He⁺ in a narrow cone: local-energy bounds

In atomic units, H = −½∇² − 2/r acts in the 3D continuum region r < 5, cos θ > √(3/5), with ψ = 0 at r = 5 and ψ = 0 on the cone. Bound E, the lowest level with the angular factor 5cos³θ − 3cos θ, from both sides. Levels are counted within that sector.

Bounds, including intermediate ones, are rounded outwards (lower ones down, upper ones up). Gaps and shortfalls come from the printed numbers.

Removing the wall at r = 5 lowers every level, to the Coulomb level n = 3 + 1 = 4, so E ≥ −2²/(2·4²) = −0.1250. A share 0.36 of the kinetic energy holds −2/r above its level n = 4, −0.125/0.36. The other 0.64 sees the empty cavity, whose lowest level exceeds 0.9766, so E ≥ 0.64·0.9766 − 0.125/0.36 ≥ 0.2778. The tangent 2/r ≤ 3/r² + 1/3 turns the empty cavity's Bessel order 7/2 into 5/2. That function's first positive zero exceeds 5.763, so E ≥ 5.763²/50 − 1/3 ≥ 0.3309.

The angular factor is an eigenfunction of the angular Laplacian with eigenvalue −12. Put r = 5x and write the radial function as r³ f(x). On 0 < x < 1,
  Hf = [−x f″ − 8f′ − 20f]/(50x).
The boundary condition is f(1) = 0. If f > 0 inside, E lies between the extremes of the local energy e = Hf/f (Barta). For e to stay finite, f needs f′(0) = −(5/2)f(0) (the cusp) and f″(1) = −8f′(1).

Degree 3 allows:
  f = (1 − x)(12 − 18x + 7x²) = 12 − 30x + 25x² − 7x³,
  f′ = −30 + 50x − 21x²,
  f″ = 50 − 42x,
  50x·Hf = 150x − 290x² + 140x³,
  e = (15 − 14x)/(60 − 90x + 35x²).
Expand both polynomials in x^j(1 − x)^(2 − j):
j | numerator | denominator | ratio
0 | 15 | 60 | 0.250
1 | 16 | 30 | 0.533
2 | 1 | 5 | 0.200
The denominators are positive, so f has no other zero and e is a weighted mean of the ratios. Rows 2 and 1, rounded outwards, prove 0.200 ≤ E ≤ 0.534. Subdivision sharpens that to 0.200 ≤ E ≤ 0.370, with e least at x = 1.

Degree 8 does better:
  f = (1 − x)(928 − 1392x + 276x² + 529x³ − 255x⁴ − 74x⁵ + 76x⁶ − 15x⁷) = 928 − 2320x + 1668x² + 253x³ − 784x⁴ + 181x⁵ + 150x⁶ − 91x⁷ + 15x⁸,
  f′ = −2320 + 3336x + 759x² − 3136x³ + 905x⁴ + 900x⁵ − 637x⁶ + 120x⁷,
  f″ = 3336 + 1518x − 9408x² + 3620x³ + 4500x⁴ − 3822x⁵ + 840x⁶,
  50x·Hf = 16376x − 40950x² + 29436x³ + 4820x⁴ − 15320x⁵ + 5918x⁶ + 20x⁷ − 300x⁸,
  e = (8188 − 12287x + 2431x² + 4841x³ − 2819x⁴ + 140x⁵ + 150x⁶)/(23200 − 34800x + 6900x² + 13225x³ − 6375x⁴ − 1850x⁵ + 1900x⁶ − 375x⁷).
Expand both polynomials in x^j(1 − x)^(7 − j):
j | numerator | denominator | ratio
0 | 8188 | 23200 | 0.352931
1 | 45029 | 127600 | 0.352892
2 | 100657 | 285300 | 0.352811
3 | 119271 | 337725 | 0.353160
4 | 81695 | 231525 | 0.352856
5 | 32682 | 92575 | 0.353033
6 | 7086 | 20075 | 0.352976
7 | 644 | 1825 | 0.352877
Rows 2 and 3, rounded outwards, prove 0.352811 ≤ E ≤ 0.353161. Subdivision sharpens that to 0.352876 ≤ E ≤ 0.352976, with e least at x = 1.

The next level in the sector is Δ ≈ 1.06 higher. Polynomials fitted to flatten e about a numerical solution's energy, checked exactly, give:
degree | lower | upper | gap/Δ | seconds
5 | 0.339 | 0.365 | 0.025 | 0.007
7 | 0.35274 | 0.35320 | 4.3e-4 | 0.01
9 | 0.3529640 | 0.3529688 | 4.5e-6 | 0.01
11 | 0.352966346 | 0.352966376 | 2.8e-8 | 0.02

At E ≈ 0.352966 the eigenfunction's series begins 1 − 2.5x + 1.80x² + 0.272x³ − 0.845x⁴ + 0.201x⁵, and f/928 begins 1 − 2.5x + 1.80x² + 0.273x³ − 0.845x⁴ + 0.195x⁵. The printed f of degree 8 has ⟨r⟩ ≈ 3.267, against 3.267 for the eigenfunction (both uncertified). Its bounds are 9.4e-5 Δ apart, while its mean energy agrees with E to 1e-8 Δ. The comparison bounds fall short of the best upper bound by 0.45 Δ (free atom), 0.071 Δ (shared kinetic energy) and 0.021 Δ (inverse-square tangent).

Local-energy bounds on the same level as the outer wall moves:
outer wall's r | lower | upper
3.5 | 1.1104 | 1.1105
4.5 | 0.5149 | 0.5150
5 | 0.3529 | 0.3530
6.5 | 0.0932 | 0.0933